Ground-state bootstrap of a Fermi–Pasta–Ulam–Tsingou chain with fixed ends

On the whole of ℝ², with ħ = 1, H = 0.125p_x² + 0.5p_y² + V and
  V = 0.5[x² + (y − x)² + y²] + 0.5[x⁴ + (y − x)⁴ + y⁴].
Bound the ground energy E₀ on both sides.

Bounds, including derived ones, are rounded outwards (lower ones down, upper ones up). Widths and growth factors come from the printed numbers, and keep two significant digits.

Expanded, V = x⁴ − 2x³y + 3x²y² − 2xy³ + y⁴ + x² − xy + y². The ground state is invariant under (x, y) → (−x, −y). The partial derivatives of V are
  V_x = 4x³ − 6x²y + 6xy² − 2y³ + 2x − y
  V_y = −2x³ + 6x²y − 6xy² + 4y³ − x + 2y
Stationarity, ⟨[H, O]⟩ = 0, gives
  O = xp_x: ⟨p_x²⟩ = 16⟨x⁴⟩ − 24⟨x³y⟩ + 24⟨x²y²⟩ − 8⟨xy³⟩ + 8⟨x²⟩ − 4⟨xy⟩
  O = yp_y: ⟨p_y²⟩ = −2⟨x³y⟩ + 6⟨x²y²⟩ − 6⟨xy³⟩ + 4⟨y⁴⟩ − ⟨xy⟩ + 2⟨y²⟩
  O = 4xp_y − yp_x: −8⟨x⁴⟩ + 20⟨x³y⟩ − 18⟨x²y²⟩ + 10⟨xy³⟩ + 2⟨y⁴⟩ − 4⟨x²⟩ + 6⟨xy⟩ + ⟨y²⟩ = 0
So E₀ = ⟨ε⟩, with ε = 3x⁴ − 6x³y + 9x²y² − 6xy³ + 3y⁴ + 2x² − 2xy + 2y².

Every state has ⟨O†O⟩ ≥ 0, and the ground state also has ⟨O†[H, O]⟩ ≥ 0, as O cannot lower its energy. For O = ∂_x + W, with a polynomial W, these are ⟨P⟩ ≥ 0 and ⟨N⟩ ≥ 0, where
  P = 4xV_x + W² − W_x, N = ½V_xx − 2WV_x + 0.125W_x² + 0.5W_y², and likewise in the other variables, with their own ⟨p²⟩ from above as the first term of P.

From below:
  O = ∂_x + 3.5x − 0.6y: P₁ = 16x⁴ − 24x³y + 24x²y² − 8xy³ + 20.25x² − 8.2xy + 0.36y² − 3.5
  O = ∂_y − 0.6x + 1.8y: P₂ = −2x³y + 6x²y² − 6xy³ + 4y⁴ + 0.36x² − 3.16xy + 5.24y² − 1.8
  ε − 0.125P₁ − 0.5P₂ = x⁴ − 2x³y + 3x²y² − 2xy³ + y⁴ − 0.71125x² + 0.605xy − 0.665y² + 1.3375
This equals 1.18 + vᵀGv, where the positive pivots of G's Gaussian elimination show that it is a sum of squares:
  v = (y², xy, x², 1), G = [1, −1, 0.9, −0.3325; −1, 1.2, −1, 0.3025; 0.9, −1, 1, −0.355625; −0.3325, 0.3025, −0.355625, 0.1575], pivots ≈ 1.0, 0.20, 0.14, 0.0061
Hence E₀ ≥ 1.18.

Give weight 1 to x and y and weight 2 to each momentum. Both conditions, for all O up to a total weight, and stationarity, for products of two such O, form a semidefinite program in the moments. Its least and greatest ⟨H⟩ bound E₀, and its duals are checked exactly. The width between the bounds is relative to the zero-point energy, E₀ − min V ≈ 1.36.

constraints | free moments | lower | upper | width | seconds
⟨V⟩ with position moments only | 8 | 0 | none | — | 0.02
weight 2, without ⟨O†[H, O]⟩ ≥ 0 | 7 | 1.22 | none | — | 0.02
weight 2 (8 operators) | 7 | 1.22 | 1.58 | 0.26 | 0.04
weight 3 (16 operators) | 15 | 1.35917 | 1.3662 | 0.0052 | 0.07
weight 4 (30 operators) | 24 | 1.3598292 | 1.359882 | 3.9×10⁻⁵ | 0.2
weight 5 (50 operators) | 39 | 1.35983110 | 1.35983115 | 3.7×10⁻⁸ | 0.6

Trial states give E₀ ≤ 1.431 (Hartree product) and E₀ ≤ 1.35983111 (44 oscillator states a variable). The bootstrap's upper bound passes the first at weight 3.

With constraints left out at weight 3, each bound's distance from the opposite end of the best interval, [1.35983110, 1.35983111], grows by the factor in brackets:

restriction | lower | upper
momenta appear in no product | 1.3571 (×4.1) | 1.58 (×35)
no O above weight 2 mixes variables | 1.3534 (×9.7) | 1.387 (×4.3)
⟨O†[H, O]⟩ ≥ 0 only to weight 2, stationarity kept | 1.22 (×210) | 1.58 (×35)
⟨O†O⟩ only to weight 2 | 1.22 (×210) | 1.58 (×35)
no O of weight 3 acts on x | 1.332 (×42) | 1.410 (×7.9)

The same constraints bound other means. The further columns are uncertified.

mean of | certified at weight 3 | a loose optimum at weight 2, without ⟨O†[H, O]⟩ ≥ 0 | Hartree product state
x² | [0.1395, 0.1409] | 0.1510 | 0.12
y² | [0.2459, 0.2489] | 0.29 | 0.22
xy | [0.0514, 0.0530] | 0.053 | 0 within 10⁻⁴
x⁴ | [0.0566, 0.0588] | 0.04464 | 0.039
p_x² | [1.938, 1.949] | 1.77 | 2.16

The loose optimum has ⟨x⁴⟩/⟨x²⟩² = 1.96, while the true ratio is in [2.85, 3.03]. The variance of x is at least 0.139, so the dipole sum rule makes its polarizability at least 16 × 0.139² ≥ 0.309. The harmonic approximation min V + ½Σω, with min V ≈ 0 and ω ≈ 0.59, 1.47, gives 1.03, which is provably too low.